Forces and potentials from energy bounds for ¹A₁, ³A₁ and ³B₂ in two electrons on charges 1/2, 1 and 1/2 (isosceles triangle with apex angle 90°, R = 4 bohr)

Two electrons move in the continuum around fixed point charges: X(1) and X(3) are each a distance R from X(2), at an angle of 90°, where R = 4. In atomic units Ĥ = h₁ + h₂ + 1/r₁₂, with h = −∇²/2 − (1/2)/r_X(1) − 1/r_X(2) − (1/2)/r_X(3). Energies omit the Coulomb energy among the centres, 2·(1/2)/4 + (1/4)/5.657 ≈ 0.294. The point group is C2v, with X(1) at (0, 2.83, −1.41), X(2) at (0, 0, 1.41) and X(3) at (0, −2.83, −1.41). In each of the sectors ¹A₁ (totally symmetric), ³A₁ and ³B₂ (transforming like y), the levels are E₀ ≤ E₁ ≤ …, with each multiplet counted once. What does an enclosure of E₀ prove about the exact state?

Bounds are rounded outwards (lower ones and ρ down, upper ones up), and the factor 2λ + 2c − s is rounded up. Relative widths come from the printed numbers.

Certified lower bounds on the levels of h include −0.7555 (1a₁), −0.4395 (2a₁), −0.4216 (1b₂), −0.2873 (3a₁), −0.2413 (2b₂), −0.2276 (4a₁) and −0.1901 (3b₂). Their sums bound the levels of Ĥ, as the repulsion is positive. Bazley's projection, 1/r₁₂ ≥ (Q r₁₂ Q)⁻¹ with Q spanned by the pairs of 37 orbitals, restores part of it:

sector | some low configurations without repulsion | Bazley's E₀ ≥ | Bazley's E₁ ≥
¹A₁ | (1a₁)² −1.5110, 1a₁ 2a₁ −1.1950, 1a₁ 3a₁ −1.0428 | −1.0630 | −0.9006
³A₁ | 1a₁ 2a₁ −1.1950, 1a₁ 3a₁ −1.0428, 1a₁ 4a₁ −0.9831 | −0.9611 | −0.8470
³B₂ | 1a₁ 1b₂ −1.1771, 1a₁ 2b₂ −0.9968, 1a₁ 3b₂ −0.9456 | −0.9455 | −0.8455

A normalized ψ of K correlated Gaussians has λ = ⟨Ĥ⟩ and r = (Ĥ − λ)ψ. Even with half its kinetic energy, h is certified to stay above −1.34. So with T the electrons' kinetic energy and any s > 0, Ĥ + c ≥ (T + s)/2 for c = 2.68 + s/2. Given ρ ≤ E₁ and μ ≥ ⟨r|(Ĥ + c)⁻¹|r⟩, the weighted Temple inequality bounds λ − E₀ by ε = μ(ρ + c)/(ρ − λ). Where Bazley's bound on E₀ is closer, ε is the distance to that. The part χ of ψ orthogonal to the exact state lies above ρ and has ⟨χ|Ĥ − E₀|χ⟩ ≤ ε, so ‖χ‖² ≤ b = ε/(ρ − λ) and ⟨χ|T|χ⟩ ≤ τ = 2ε + (2λ + 2c − s)b. By hydrogen's inequality ⟨χ|1/r|χ⟩ ≤ ‖χ‖‖∇χ‖, its 1/r₁₂ is at most √(bτ), and its Σ1/r over both electrons twice that. For an operator A ≥ 0, √⟨A⟩ obeys the triangle inequality, so the exact mean lies between the two values (√⟨ψ|A|ψ⟩ ± √⟨χ|A|χ⟩)², once the larger is divided by 1 − b. Each step is rounded outwards, with μ covering the rounding of λ, and each ± has one more unit in its last digit for the rounding of the root before it.

¹A₁ has ρ = −0.901, s = 1 and c = 3.18. Some smaller bases give:

K | λ | μ | ε | b | τ | √(T in ψ) ± √τ | exact T
32 | −1.05185 | 0.000287 | 0.00434 | 0.0288 | 0.103 | 0.755 ± 0.322 | [0.1, 1.2]
64 | −1.051973 | 2.91×10⁻⁵ | 0.000440 | 0.00292 | 0.0104 | 0.755 ± 0.103 | [0.42, 0.74]
128 | −1.0519852 | 2.89×10⁻⁶ | 0.0000437 | 0.000290 | 0.00104 | 0.7554 ± 0.0324 | [0.522, 0.621]

At K = 256 (72 s), λ = −1.05198634 and μ = 3.81×10⁻⁷. Rounding up, ε = 0.00000576, b = 0.00000576/0.15098634 = 3.82×10⁻⁵, τ = 2·0.00000576 + 3.26·3.82×10⁻⁵ = 0.000137 and √(bτ) = 7.24×10⁻⁵.

A | mean in ψ | its root ± √(bound in χ) | exact mean | relative width
T | 0.57063 | 0.7554 ± 0.0119 | [0.552, 0.589] | 6.5%
1/r₁₂ | 0.327305 | 0.57211 ± 0.00852 | [0.317, 0.338] | 6.4%
Σ1/r_X(1) | 0.58372 | 0.7640 ± 0.0122 | [0.565, 0.603] | 6.5%
Σ1/r_X(2) | 1.36620 | 1.1688 ± 0.0122 | [1.337, 1.395] | 4.2%

³A₁ has ρ = −0.847, s = 1 and c = 3.18. Some smaller bases give:

K | λ | μ | ε | b | τ | √(T in ψ) ± √τ | exact T
32 | −0.95794 | 0.000313 | 0.00316 | 0.0285 | 0.105 | 0.824 ± 0.326 | [0.2, 1.4]
64 | −0.958079 | 3.59×10⁻⁵ | 0.000755 | 0.00680 | 0.0250 | 0.824 ± 0.160 | [0.44, 0.98]
128 | −0.9580949 | 4.63×10⁻⁶ | 0.0000973 | 0.000876 | 0.00322 | 0.8238 ± 0.0569 | [0.58, 0.78]

At K = 256 (69 s), λ = −0.9580965 and μ = 7.21×10⁻⁷. Rounding up, ε = 0.0000152, b = 0.0000152/0.1110965 = 0.000137, τ = 2·0.0000152 + 3.45·0.000137 = 0.000504 and √(bτ) = 0.000263.

A | mean in ψ | its root ± √(bound in χ) | exact mean | relative width
T | 0.67869 | 0.8238 ± 0.0226 | [0.641, 0.717] | 11%
1/r₁₂ | 0.21377 | 0.4624 ± 0.0164 | [0.198, 0.230] | 15%
Σ1/r_X(1) | 0.60290 | 0.7765 ± 0.0231 | [0.567, 0.640] | 12%
Σ1/r_X(2) | 1.24767 | 1.1170 ± 0.0231 | [1.19, 1.31] | 9.6%

³B₂ has ρ = −0.846, s = 1 and c = 3.18. Some smaller bases give:

K | λ | μ | ε | b | τ | √(T in ψ) ± √τ | exact T
32 | −0.94211 | 0.000261 | 0.00339 | 0.0353 | 0.130 | 0.804 ± 0.362 | [0.1, 1.5]
64 | −0.942226 | 2.64×10⁻⁵ | 0.000641 | 0.00667 | 0.0245 | 0.804 ± 0.158 | [0.41, 0.94]
128 | −0.9422374 | 2.90×10⁻⁶ | 0.0000704 | 0.000732 | 0.00269 | 0.8038 ± 0.0520 | [0.56, 0.74]

At K = 256 (68 s), λ = −0.9422385 and μ = 4.53×10⁻⁷. Rounding up, ε = 0.0000110, b = 0.0000110/0.0962385 = 0.000115, τ = 2·0.0000110 + 3.48·0.000115 = 0.000423 and √(bτ) = 0.000221.

A | mean in ψ | its root ± √(bound in χ) | exact mean | relative width
T | 0.64608 | 0.8038 ± 0.0207 | [0.613, 0.680] | 10%
1/r₁₂ | 0.21215 | 0.4606 ± 0.0150 | [0.198, 0.227] | 14%
Σ1/r_X(1) | 0.62771 | 0.7923 ± 0.0212 | [0.594, 0.662] | 11%
Σ1/r_X(2) | 1.17276 | 1.0829 ± 0.0212 | [1.127, 1.220] | 7.9%

The total energy E is E₀ ∈ [λ − ε, λ] plus the centres' own [0.2941, 0.2942]. The virial theorem gives the force on a uniform stretch, −R dE/dR = E + ⟨T⟩:

state | E | E + ⟨T⟩ | dE/dR | the frame tends to
¹A₁ | [−0.7579, −0.7577] | [−0.2059, −0.1687] | [0.0421, 0.0515] | shrink
³A₁ | [−0.6641, −0.6638] | [−0.0231, 0.0532] | [−0.014, 0.006] | undecided
³B₂ | [−0.6482, −0.6480] | [−0.0352, 0.0320] | [−0.008, 0.009] | undecided

The exact means are ordered (with overlapping ones in braces) as follows.
T: ¹A₁ < {³B₂, ³A₁}
1/r₁₂: {³A₁, ³B₂} < ¹A₁
Σ1/r_X(1): {¹A₁, ³A₁, ³B₂}
Σ1/r_X(2): {³B₂, ³A₁} < ¹A₁